A lower bound from overlapping impurity models for an open sawtooth chain of 6 triangles in the attractive Hubbard model

The 13 sites have one orbital each, and the 18 bonds are 1–2–…–7, 1–8, 2–8, 2–9, 3–9, 3–10, 4–10, 4–11, 5–11, 5–12, 6–12, 6–13 and 7–13. The Hamiltonian is H = −t Σ hᵢⱼ + U Σ nᵢ↑nᵢ↓, where hᵢⱼ = Σσ (c†ᵢσ cⱼσ + h.c.) hops along a bond. Here t = 1 and U = −2, so energies are in units of t.

We bound E₀, the lowest energy of this finite lattice model with eight electrons, by writing H as small impurity models plus free electrons.

Bounds are rounded outwards (lower ones down, upper ones up, after a tiny safety margin that can shift even round values). Gaps and their percentages come from the printed numbers.

The one-electron levels are −3.077, −2.629, −1.970, −1.230, −0.568, −0.140, 1 (twice), 1.255, 1.320, 1.457, 1.678 and 1.905, so eight free electrons close a shell below a gap of 0.662. The best determinant found gives −20.453 and a Lanczos vector of spin 0 over 511,225 determinants gives E₀ ≤ −20.958. The difference, 0.505, serves as the correlation energy.

Let P be the spin-summed density matrix of free electrons at a temperature τ. For τ = 0.5, the best of seven tried for single sites, the chemical potential is −0.97 and the occupations, each rounded from its full value, are 1.97, 1.93, 1.76, 1.25, 0.62, 0.32, 0.04 (×2), 0.02 (×3) and 0.01 (×2). In P, site i is tied to just one other orbital, its bath fᵢ ∝ Σ Pᵢⱼcⱼ over j ≠ i. Since −2n↑n↓ = −(n − 1)² − (n − 1), we take from H, for each site, the two-orbital piece −(nᵢ − 1)² − vΣσ(c†ᵢσfᵢσ + h.c.) + a(nᵢ − 1) + b(Σσ f†ᵢσfᵢσ − 1), with fᵢ normalized. What remains has no interaction, and the lowest energies of all the parts add up to a lower bound, although the fᵢ overlap. A piece's lowest energy is taken over all electron numbers. Below, fᵢ is row i of 100P, rounded and without its smallest entries, for the first of the equivalent sites; v, a and b are tuned; and the slack is the piece's mean in the symmetry-averaged trial state less its bound.

sites | fᵢ ∝ | v | a | b | energy ≥ | slack
1, 7, 8, 13 | 54c₈ + 48c₂ − 8c₁₀ − 7c₄ + 7c₉ | 0.56 | 0.5 | 0.28 | −1.7801 | 0.057
2, 6 | 48c₁ + 48c₈ + 43c₉ + 38c₃ − 6c₁₁ − 5c₅ + 3c₁₀ | 0.92 | 0.37 | 0.18 | −2.4228 | 0.044
3, 5 | 46c₁₀ + 45c₉ + 40c₄ + 38c₂ − 6c₁₂ − 5c₆ + 4c₁₁ | 0.65 | 0.51 | 0.39 | −1.9037 | 0.091
4 | 45c₁₀ + 45c₁₁ + 40c₃ + 40c₅ − 7c₁ − 7c₇ − 7c₈ − 7c₁₃ + 4c₉ + 4c₁₂ | 0.77 | 0.45 | 0.27 | −2.1379 | 0.049
9, 12 | 45c₃ + 43c₂ + 9c₁₀ + 7c₁ + 7c₈ − 7c₁₁ − 6c₅ + 4c₄ | 0.39 | 0.36 | 0.14 | −1.5017 | 0.042
10, 11 | 46c₃ + 45c₄ + 9c₉ − 8c₁ − 8c₈ + 8c₁₁ − 7c₁₂ − 6c₆ + 4c₅ + 3c₂ | 0.45 | 0.44 | 0.18 | −1.6201 | 0.054

The 13 pieces add up to at least −24.1549. H's one-body matrix less theirs has eigenvalues e = −2.166, −1.605, −1.124, −0.953, −0.947, −0.943, −0.476 (twice), −0.154, −0.097, −0.083, −0.045 and 0.089, and the remainder is Σ e(n − 1) over those orbitals, plus (U/2)(8 − 13) = 5. With 8 electrons Σ e(n − 1) is at least −2.717, so E₀ ≥ 5 − 2.717 − 24.1549 = −21.8719. The 13 pieces' slacks add up to 0.739, which is 81% of the 0.9139 between this and the upper bound. The pieces take so much hopping that the gap at the Fermi level shrinks from 0.662 to 0.006 in the remainder.

With P unrounded, τ sets how far the baths reach. A piece can also be a bond with its baths (orthogonalized to it and each other), any one-body terms and tuned shares of U. Each bound is found and verified in about 0.1 s for sites and 0.6 s for bonds, and gaps are shares of the correlation energy.

τ | neighbours' share of Σ Pᵢⱼ², i ≠ j | E₀ ≥ from 13 sites | gap | E₀ ≥ from 18 bonds | gap
0.1 | 85% | −22.437 | 293% | −21.325 | 73%
0.2 | 90% | −22.104 | 227% | −21.355 | 79%
0.3 | 93% | −21.910 | 189% | −21.362 | 80%
0.5 | 97% | −21.848 | 176% | −21.336 | 75%
0.7 | 98% | −21.922 | 191% | −21.321 | 72%
1 | 99% | −22.045 | 215% | −21.337 | 75%
2 | 99.5% | −22.164 | 239% | −21.384 | 84%

At τ = 0.7, the 26 connected triples with their baths (up to six orbitals, 45 s) give E₀ ≥ −21.066, a gap of 21%. Without baths, the bounds and gaps are −25.813 (961%) for sites, −23.685 (540%) for bonds, −22.428 (291%) for triples and −21.896 (186%) for connected sets of four. At best, −21.066 ≤ E₀ ≤ −20.958. At other U, the best of those temperatures give:

U | best determinant | E₀ ≤ | τ | E₀ ≥ from sites | gap | τ | E₀ ≥ from bonds | gap
−0.5 | −18.4617 | −18.4920 | 0.1 | −18.5831 | 301% | 0.1 | −18.5177 | 85%
−1 | −19.117 | −19.240 | 0.2 | −19.577 | 274% | 0.1 | −19.331 | 74%
−4 | −23.356 | −25.341 | 1 | −26.917 | 79% | 1 | −25.993 | 33%
−8 | −35.368 | −37.329 | 2 | −38.957 | 83% | 2 | −38.037 | 36%